Moment hierarchy for the transverse-field Ising antiferromagnet on the line graph of the kagome lattice, J = (1, 1, 1), h = 1.2

Spins 1/2 with Pauli matrices X, Y, Z sit on the infinite line graph of the kagome lattice (a site on each of its bonds, with two sites joined if those bonds meet). Its 2D cell has six sites (A1 to A6), and A2(0,1) is A2 shifted by (0,1) cells. Each cell's 18 bonds form three symmetry classes:
class 1, J₁ = 1: A1–A3, A1–A5, A2–A4, A2–A6, A3–A5, A4–A6 (making triangles)
class 2, J₂ = 1: A1–A2, A1–A2(0,1), A3–A4, A3–A4(1,0), A5–A6(1,0), A5–A6(0,1) (making chains)
class 3, J₃ = 1: A1–A4, A1–A6(0,1), A2–A3, A2–A5(0,−1), A3–A6(1,0), A4–A5(−1,0) (making hexagons)
H = Σ J ZᵢZⱼ − h Σ Xᵢ counts each bond once, with h = 1.2. Bound the ground-state energy per site, e.

Bounds and proved ranges are rounded outwards (lower ends down, upper ends up). Gaps and percentages come from the printed numbers.

Let z₁, z₂, z₃ be the means of ⟨ZZ⟩ over each class and x that of ⟨X⟩ over the sites. Then e = z₁ + z₂ + z₃ − 1.2 x. Squares give a first bound. Products are symmetrized, so that anticommuting strings cancel, and a string outside H is bounded by ±1.
Call A1 site 0 and A3, A5, A2, A2(0,1), A4, A6(0,1) sites 1 to 6, with T₁ = Z₀Z₁+Z₀Z₂, T₂ = Z₀Z₃+Z₀Z₄, T₃ = Z₀Z₅+Z₀Z₆ and T₄ = X₀. For V = −1.67 − 0.31 T₁ − 0.35 T₂ − 0.35 T₃ + T₄,
  0 ≤ V² = 2.7889 + 1.0354 T₁ + 1.169 T₂ + 1.169 T₃ − 3.34 T₄ + 0.0961 T₁² + 0.217 T₁T₂ + 0.217 T₁T₃ − 0.62 T₁T₄ + 0.1225 T₂² + 0.245 T₂T₃ − 0.7 T₂T₄ + 0.1225 T₃² − 0.7 T₃T₄ + T₄².
On average T₁ = 2z₁, T₂ = 2z₂, T₃ = 2z₃, T₄ = x, T₁² = 2 + 2z₁, T₁T₂ ≤ 2 + 2z₃, T₁T₃ ≤ 2 + 2z₂, T₁T₄ = 0, T₂² ≤ 4, T₂T₃ ≤ 2 + 2z₁, T₂T₄ = 0, T₃² ≤ 4, T₃T₄ = 0 and T₄² = 1, so 2.753 z₁ + 2.772 z₂ + 2.772 z₃ − 3.34 x ≥ −6.3191.
Multiplying by 0.3593 gives e ≥ −2.27046 + R, with the remainder R = 0.01085 z₁ + 0.00403 z₂ + 0.00403 z₃ + 0.00007 x (rounded away from zero). Since z₁ ≥ −1, z₂ ≥ −1, z₃ ≥ −1 and x ≥ −1, R ≥ −0.01898. So e ≥ −2.2895.

Any state bounds e from above. These repeat a unit along the given cell vectors, perhaps with commuting or disjoint gates on top, so that interval arithmetic can evaluate them on the infinite lattice.
optimized unit | repeated by | e ≤
six unentangled spins | (1,0) (0,1) | −1.36 + 10⁻⁶
six spins with 18 commuting gates exp(−iθSᶻSᶻ), one a bond, in local axes | (1,0) (0,1) | −1.5001
one 16-site and one 8-site cluster | (2,−2) (1,1) | −1.4597
one 12-site cluster joined by three 4-site gates | (1,0) (1,−2) | −1.5224

The matrix ⟨P†Q⟩ over any list of operators is positive semidefinite in every state. A ground state averaged over symmetries keeps its energy, so entries can be equated under translations and 12 point operations, and many vanish or coincide by spin symmetries and time reversal. Optimizing over the remaining entries, or moments, is a semidefinite program, whose dual certificate is verified in interval arithmetic. The list is centred on A1, with 1 included, and reach is the sum of an operator's sites' distances from the centre, in bonds. For example, with A1, A3, A2, A4 as sites 0 to 3, the matrix's real part includes
P \ Q | Z₀ | Z₁ | Z₂ | Z₃ | iY₀
Z₀ | 1 | z₁ | z₂ | z₃ | x
Z₁ | z₁ | 1 | z₃ | z₂ | 0
Z₂ | z₂ | z₃ | 1 | z₁ | 0
Z₃ | z₃ | z₂ | z₁ | 1 | 0
iY₀ | x | 0 | 0 | 0 | 1

rung | operators added (how many) | moments | e ≥ | relative gap to −1.5224 | uncertified z₁, z₂, z₃, x | seconds
1 | X, Y, Z to reach 1 (21); H's own bond strings to reach 1 (6) | 34 | −1.5986 | 5.0% | −0.09, −0.28, −0.28, 0.79 | <0.1
2 | X, Y, Z to reach 3 (129); H's own bond strings to reach 4 (42) | 448 | −1.5834 | 4.0% | −0.16, −0.24, −0.24, 0.78 | 0.3
3 | other Pauli strings on bonds to reach 2 (104) | 1386 | −1.5558 | 2.2% | −0.14, −0.22, −0.22, 0.81 | 2
4 | H's own bond strings to reach 6 (105); other Pauli strings on bonds to reach 4 (336) | 4281 | −1.5522 | 2.0% | −0.14, −0.22, −0.22, 0.81 | 28

Starting from rung 3's −1.5558, each group of operators is either dropped or extended by one shell, and the extensions' gains were used to choose rung 4:
operators | e ≥ if dropped | next reach (how many) | moments | e ≥ if extended
X, Y, Z | −1.5793 | 4 (225) | 1936 | −1.5556
H's own bond strings | −1.5562 | 5 (72) | 1673 | −1.5557
other Pauli strings on bonds | −1.5834 | 3 (232) | 2483 | −1.5531
Dropping other Pauli strings on bonds costs most, 0.0276 or 83% of that rung's gap. Of the extensions that were run, that of other Pauli strings on bonds gains most, 0.0027 or 8.1% of that rung's gap.

Rung 4 raises the −2.2895 worked out above to −1.5522, with a separate certificate that isn't printed. So −1.5522 ≤ e ≤ −1.5224, which is 0.1624 to 0.1922 below the unentangled state's −1.36. Minimizing and maximizing a mean under rung 3 and e ≤ −1.5224 bounds it too.
symmetry-averaged mean | rung 4, uncertified | best trial state | proved range
z₁ | −0.139 | −0.131 | −0.279 to 0.148
z₂ | −0.218 | −0.180 | −0.478 to 0.031
z₃ | −0.217 | −0.193 | not run
x | 0.815 | 0.849 | 0.663 to 0.912
ZZ on A1–A6 (2 steps) | 0.091 | not run | −0.177 to 0.247
ZZ on A1–A5(−1,0) (2 steps) | 0.041 | not run | −0.217 to 0.378
ZZ on A1–A2(1,0) (3 steps) | −0.047 | not run | −0.429 to 0.357
ZZ on A1–A2(−1,1) (3 steps) | −0.019 | not run | not run
ZZ on A1–A5(1,0) (4 steps) | −0.001 | not run | not run

At other values of h, rung 3 and a state with commuting gates, its repeating unit and angles chosen afresh for each row, give these bounds, beside the rung's uncertified means:
h | e ≥ | e ≤ | relative gap | z₁ | z₂ | z₃ | x | ZZ on A1–A6
0.45 | −1.0709 | −1.0521 | 1.8% | −0.08 | −0.41 | −0.41 | 0.37 | 0.07
0.7 | −1.1938 | −1.1321 | 5.5% | −0.14 | −0.31 | −0.32 | 0.60 | 0.12
0.95 | −1.3621 | −1.2827 | 6.2% | −0.15 | −0.26 | −0.26 | 0.73 | 0.11
1.45 | −1.7642 | −1.7233 | 2.4% | −0.13 | −0.20 | −0.20 | 0.86 | 0.08
1.7 | −1.9821 | −1.9509 | 1.6% | −0.12 | −0.18 | −0.18 | 0.89 | 0.07
2.2 | −2.4350 | −2.4155 | 0.81% | −0.11 | −0.15 | −0.15 | 0.92 | 0.05